Weighted cluster bounds for the depleted Kondo model on a chain with four-rings and four sites per cell at n = 1

Spin-½ electrons move on an infinite one-dimensional lattice with sites A, B, C and D in each cell. Each site i of kind B or C also has a localized spin ½, labelled i′. Each cell's bonds, with the far end's cell offset in brackets, are of seven types:
  α: A–B
  β: A–C
  γ: B–D
  δ: C–D
  ζ: A–B(1)
  θ: B–D(1)
  ι: D–C(1)
Coordination numbers are 3 for A and C, and 4 for B and D.

  H = −Σ_bonds t T_ij + Σ_sites J_K S_i·S_i′,

with T_ij = Σ_σ (c†_iσ c_jσ + h.c.) and S_i the spin at i. Here t = 1; J_K = 0 on A and D; J_K = 1 on B and C. There is n = 1 electron per site, and e is the ground-state energy per site. How well do clusters of 2 to 6 sites, and stars, bound e from below?

Bounds are rounded outwards (lower ones down, upper ones up), and levels are rounded down unless marked “about”; a tiny safety margin can shift even round values. Unless stated otherwise, gaps and percentages come from the printed numbers.

Single bonds. Sharing each site's terms equally among its bonds writes H as a sum of two-site operators h.
  α, 1 per cell (1 = A, 2 = B): h = −T_12 + 0.25 S_2·S_2′. Its lowest level, with two electrons, is −2.0032.
  β, 1 per cell (1 = A, 2 = C): h = −T_12 + (1/3) S_2·S_2′. Its lowest level, with two electrons, is −2.0057.
  γ, 1 per cell (1 = B, 2 = D): h = −T_12 + 0.25 S_1·S_1′. Its lowest level, with two electrons, is −2.0032.
  δ, 1 per cell (1 = C, 2 = D): h = −T_12 + (1/3) S_1·S_1′. Its lowest level, with two electrons, is −2.0057.
  ζ, 1 per cell (1 = A, 2 = B): the same h as α.
  θ, 1 per cell (1 = B, 2 = D): the same h as γ.
  ι, 1 per cell (1 = D, 2 = C): the same h as β.
The minima add, so e ≥ [−2.0032 − 2.0057 − 2.0032 − 2.0057 − 2.0032 − 2.0032 − 2.0057]/4 ≥ −3.5075.

Stars. Give each site its own terms and half of each of its bonds. Its neighbours then enter through a single orbital 2, with hopping ½√(Σt²).
  A: Σt² = 3 × 1², so h = −√0.75 T_12, with lowest level −√3 ≥ −1.7321 at N = 2.
  B: Σt² = 4 × 1², so h = −T_12 + S_1·S_1′, with lowest level −2.0610 at N = 2.
  C: Σt² = 3 × 1², so h = −√0.75 T_12 + S_1·S_1′, with lowest level −1.8054 at N = 2.
  D: Σt² = 4 × 1², so h = −T_12, with lowest level −2 at N = 2.
So e ≥ [−1.7321 − 2.0610 − 1.8054 − 2.0000]/4 ≥ −1.8997.

Upper bounds come from trial states. Uncorrelated sites, filled at random so as to minimize just the on-site terms, have energy −0.375. A Fermi sea among frozen local spins (a net spin of 0.25 per site) gives e ≤ −1.6092. Matrix-product states of bond dimension 16, 40 and 100 give e ≤ −1.4681, −1.5730 and −1.6093, the last with Sᶻ = 1/2 per cell. A gap is the distance from a lower bound to −1.6093, relative to the energy −0.375 + 1.6093 = 1.2343 gained over the uncorrelated sites.

Anderson's clusters. Averaging a ground state over the lattice's symmetries keeps its energy and gives equivalent terms equal means. So if a cluster operator h has the same total coefficient, for each type of term, as one cell of H, then 4e = ⟨h⟩, which is at least the lowest level λ of h over all sectors of particle number and Sᶻ. Particle–hole symmetry makes a chemical potential unnecessary. A cluster's means refer to the lowest state of h, or to a mixture if there are several. Several clusters (I, II, …) may share h, and then their λ add. In equal sharing, each of them counts once for every symmetric copy that it has per cell. The table gives the lower bound on e when each total is shared equally, and when the shares are optimized. Sites are named by position, so B1 is site B of cell 1.
row | sites | shape | bonds | largest sector | equal weights | optimized | gap | seconds
(a) | A0 B0 D0; A0 C0 D0; A0 B1 D2; B0 D0 C1 | path; path; path; path | 1α 1γ; 1β 1δ; 1ζ 1θ; 1γ 1ι | 28 | −2.5949 | −2.5474 | 76% | 0.2
(b) | A0 B0 C0; D0 C1 D1; A0 B1 D1; A0 B0 D1 | path; path; path; path | 1α 1β; 1δ 1ι; 1γ 1ζ; 1α 1θ | 28 | −2.5949 | −2.5474 | 76% | 0.2
(c) | A0 B0 C0 D0; A0 B1 D2 C3 | 4-ring; path | 1α 1β 1γ 1δ; 1ζ 1θ 1ι | 104 | −2.1943 | −2.1516 | 44% | 0.2
(d) | A0 B0 C0 D0 C1; A0 B0 B1 C1 D1 | 4-ring, one dangling site; 4-ring, one dangling site | 1α 1β 1γ 1δ 1ι; 1α 1γ 1δ 1ζ 1θ | 650 | −2.3023 | −2.1545 | 44% | 1
(e) | A0 B0 C0 D0 B1; B0 B1 C1 D1 C2 | 4-ring, one dangling site; star | 1α 1β 1γ 1δ 1ζ; 1γ 1δ 1θ 1ι | 1126 | −2.0847 | −2.0118 | 33% | 2
(f) | A0 B0 C0 D0 C1 D1; A0 B0 A1 B1 C1 D1 | two 4-rings; two 4-rings | 1α 1β 1γ 2δ 1θ 1ι; 2α 1β 1γ 1δ 1ζ 1θ | 2136 | −2.1471 | −2.0780 | 38% | 7
(g) | D0 A1 B1 C1 D1 B2; A0 A1 B1 C1 D1 D2 | 4-ring, two dangling sites; 4-ring, two dangling sites | 1α 1β 1γ 1δ 1ζ 1ι; 1α 1β 1γ 1δ 1ζ 1θ | 2136 | −2.1228 | −1.8741 | 21% | 10
With equal weights (d), (f) and (g) each lose to some smaller cluster. Optimized, (e) with 5 sites beats every equal-weight row.

Number the sites as listed, from 1. Row (a) has bonds α 12, γ 23 in I, β 12, δ 23 in II, ζ 12, θ 23 in III and γ 12, ι 23 in IV. Its optimized weights round to
  h on I = −T_12 − 0.5 T_23 + 0.44 S_2·S_2′.
  h on II = −T_12 − T_23 + S_2·S_2′.
  h on III = −T_12 − T_23 + 0.56 S_2·S_2′.
  h on IV = −0.5 T_12 − T_23.
With 0, 1, 2, … electrons the lowest levels are about 0.00, −1.30, −2.245, −2.245, −2.245, −1.30, 0.00 on I; 0.00, −1.84, −2.868, −2.868, −2.868, −1.84, 0.00 on II; 0.00, −1.64, −2.840, −2.840, −2.840, −1.64, 0.00 on III; 0.00, −1.12, −2.236, −2.236, −2.236, −1.12, 0.00 on IV. The proved minima give e ≥ [−2.2451 − 2.8683 − 2.8400 − 2.2361]/4 ≥ −2.5474.

Row (c) has bonds α 12, β 13, γ 24, δ 34 in I and ζ 12, θ 23, ι 34 in II. Its optimized weights round to
  h on I = −T_12 − T_13 − T_24 − T_34.
  h on II = −T_12 − T_23 − T_34 + S_2·S_2′ + S_4·S_4′.
The levels are about 0.00, −2.00, −4.000, −4.000, −4.000, −4.000, −4.000, −2.00, 0.00 on I; 0.00, −1.97, −3.46, −4.29, −4.606, −4.29, −3.46, −1.97, 0.00 on II. The proved minima give e ≥ [−4.0001 − 4.6064]/4 ≥ −2.1517. Keeping more decimals of the minima gives −2.1516.

Row (e) has bonds α 12, β 13, γ 24, δ 34, ζ 15 in I and γ 24, δ 34, θ 14, ι 45 in II. In its certificate, h is the sum over rows of the coefficient times the average of the operators.
operators | equal share | mean at equal shares (uncertified) | optimized coefficient, rounded
T_ij on γ bonds, total −1:
  I: T_24 | 1/2 | 1.16 | −0.25
  II: T_24 | 1/2 | 0.61 | −0.75
T_ij on δ bonds, total −1:
  I: T_34 | 1/2 | 0.99 | −0.36
  II: T_34 | 1/2 | 0.58 | −0.64
S_i·S_i′ on B, total 1:
  I: S_2·S_2′ | 1/4 | −0.23 | 0.42
  I: S_5·S_5′ | 1/4 | −0.05 | 0.58
  II: S_1·S_1′ | 1/4 | −0.25 | 0
  II: S_2·S_2′ | 1/4 | −0.66 | 0
S_i·S_i′ on C, total 1:
  I: S_3·S_3′ | 1/3 | −0.38 | 0.95
  II: S_3·S_3′ | 1/3 | −0.68 | 0
  II: S_5·S_5′ | 1/3 | −0.40 | 0.05
The terms that leave no choice add −T_12 − T_13 − T_15 on I; −T_14 − T_45 on II.
The levels are about 0.00, −1.96, −3.61, −4.22, −4.51, −4.574, −4.51, −4.22, −3.61, −1.96, 0.00 on I; 0.00, −1.73, −3.448, −3.473, −3.473, −3.473, −3.473, −3.473, −3.448, −1.73, 0.00 on II. The proved minima give e ≥ [−4.5739 − 3.4731]/4 ≥ −2.0118. Equal weights let ⟨S_5·S_5′⟩ in I exceed ⟨S_2·S_2′⟩ in II by 0.61, and the optimum brings both to about −0.25.

Reweighting (e) gains 0.0729, or 15% of its gap at equal weights. By the unrounded bounds of separate runs, reweighting only S_i·S_i′ gives 69% of that gain and only T_ij gives 53%.

The gap 0.4025 of (e) splits among the terms of H by the difference of their uncertified means:
term | coefficient per site | mean in the bound | in the best trial state | part of the gap
T_ij on α bonds | −0.25 | 1.1494 | 0.9562 | 0.0483
T_ij on β bonds | −0.25 | 0.8606 | 1.0067 | −0.0365
T_ij on γ bonds | −0.25 | 0.8747 | 0.8069 | 0.0170
T_ij on δ bonds | −0.25 | 0.7433 | 0.9606 | −0.0543
T_ij on ζ bonds | −0.25 | 1.3437 | 1.0218 | 0.0805
T_ij on θ bonds | −0.25 | 1.1706 | 0.4580 | 0.1782
T_ij on ι bonds | −0.25 | 1.1455 | 1.0287 | 0.0292
S_i·S_i′ on B | 0.25 | −0.2549 | −0.1047 | 0.0376
S_i·S_i′ on C | 0.25 | −0.5043 | −0.0938 | 0.1026
These approximate parts add up to 0.4026.

Result: −1.8741 ≤ e ≤ −1.6093, a gap of 21%. The lower bound comes from row (g), by a separate certificate that is not shown.